Temple and Schur bounds for Cu₄ as a square with coupled diagonals

All 4 sites are Cu²⁺ (s = 1/2). H = Σ J Sᵢ·Sⱼ over 6 bonds (model values, cm⁻¹):
J = 25 on 1–3
J = 20 on 3–4
J = −20 on 1–4
J = 18 on 1–2
J = −15 on 2–3
J = −10 on 2–4
Bound E(S), the lowest energy of total spin S, and find the ground state's spin.

Bounds are rounded outwards (lower ones down, upper ones up), and the squared elements w and the terms of Schur's sum are rounded up. Errors and differences come from the printed numbers.

With S(…) summing spins, H is H₀ = −20 S₁·S₄ − 15 S₂·S₃ + 18 S(1,4)·S(2,3) plus V = 7 S₁·S₃ − 28 S₂·S₄ + 2 S₃·S₄. If S(1,4) and S(2,3) have spins a and b, H₀ has Kambe's levels ε = −19 a(a+1) − 16.5 b(b+1) + 9 S(S+1) + 26.25. Piece by piece,
  2 S₃·S(1,4) ≥ −2×(1/2)×(1 + 1) = −2
  5 S₁·S₃ ≥ −5×(1/2)×(1/2 + 1) = −3.75
  −28 S₂·S₄ ≥ −28×(1/2)×(1/2) = −7
Pairs in several pieces get their full J: 5 + 2 = 7 on 1–3. So V ≥ −2 − 3.75 − 7 = −12.75.

By Weyl, a sector's nth level is at least its nth ε − 12.75; ρ is this bound for n = 2. Its first Kambe state has ⟨H⟩ = η ≥ E, where each bond of V adds J × projection factors × the dot product of the groups it joins. V's squared elements w to other states follow from 6j symbols, and only nonzero ones are listed. Temple gives E ≥ η − Σw/(ρ − η) if η < ρ. The Schur complement gives E ≥ L if L < ρ and Σ w/(ε − 12.75 − L) ≤ η − L.

S = 1, 3 multiplets: (a, b) = (1, 1) at ε = −26.75, (1, 0) at 6.25, (0, 1) at 11.25.
  η = −26.75 + 7×(1/2)×(1/2)×(−1) − 28×(1/2)×(1/2)×(−1) + 2×(1/2)×(1/2)×(−1) = −22, and ρ = −6.5.
  To (1, 0) at 6.25: w = (7 + 28 + 2)²×1/8 < 171.2
  To (0, 1) at 11.25: w = (7 + 28 − 2)²×1/8 < 136.2
  Temple: E ≥ −22 − 307.4/15.5 ≥ −41.84, worse than Weyl's −39.5.
  Schur: L = −32.85 works, as 171.2/26.35 + 136.2/31.35 ≤ 6.498 + 4.345 = 10.843 ≤ 10.85.

S = 0, 2 multiplets: (a, b) = (1, 1) at ε = −44.75, (0, 0) at 26.25.
  η = −44.75 + 7×(1/2)×(1/2)×(−2) − 28×(1/2)×(1/2)×(−2) + 2×(1/2)×(1/2)×(−2) = −35.25, and ρ = 13.5.
  To (0, 0) at 26.25: w = (7 − 28 − 2)²×3/16 < 99.19
  Temple: E ≥ −35.25 − 99.19/48.75 ≥ −37.29.
  Schur: L = −37.21 works, as 99.19/50.71 ≤ 1.957 ≤ 1.96.

Diagonalization certifies −29.143 ≤ E(1) ≤ −29.142. Errors from that upper end, relative to η − E ≈ −22 + 29.142 = 7.142, with Schur and Ritz keeping the lowest Kambe states exactly:
  Weyl: ≥ −39.5 (145%)
  Temple: ≥ −41.84 (178%)
  1 state: ≥ −32.85 (52%), ≤ −22 (100%)
  2 states: ≥ −30.05 (13%), ≤ −27.12 (28%)
Second-order perturbation theory, −22 − 171.2/33 − 136.2/38 ≈ −30.77, is too low by 23% of η − E.

For other spins Weyl gives E(2) ≥ −3.5 from (1, 1). So S = 0 is lowest, by between −29.143 + 35.25 = 6.107 and −29.142 + 37.21 = 8.068 cm⁻¹.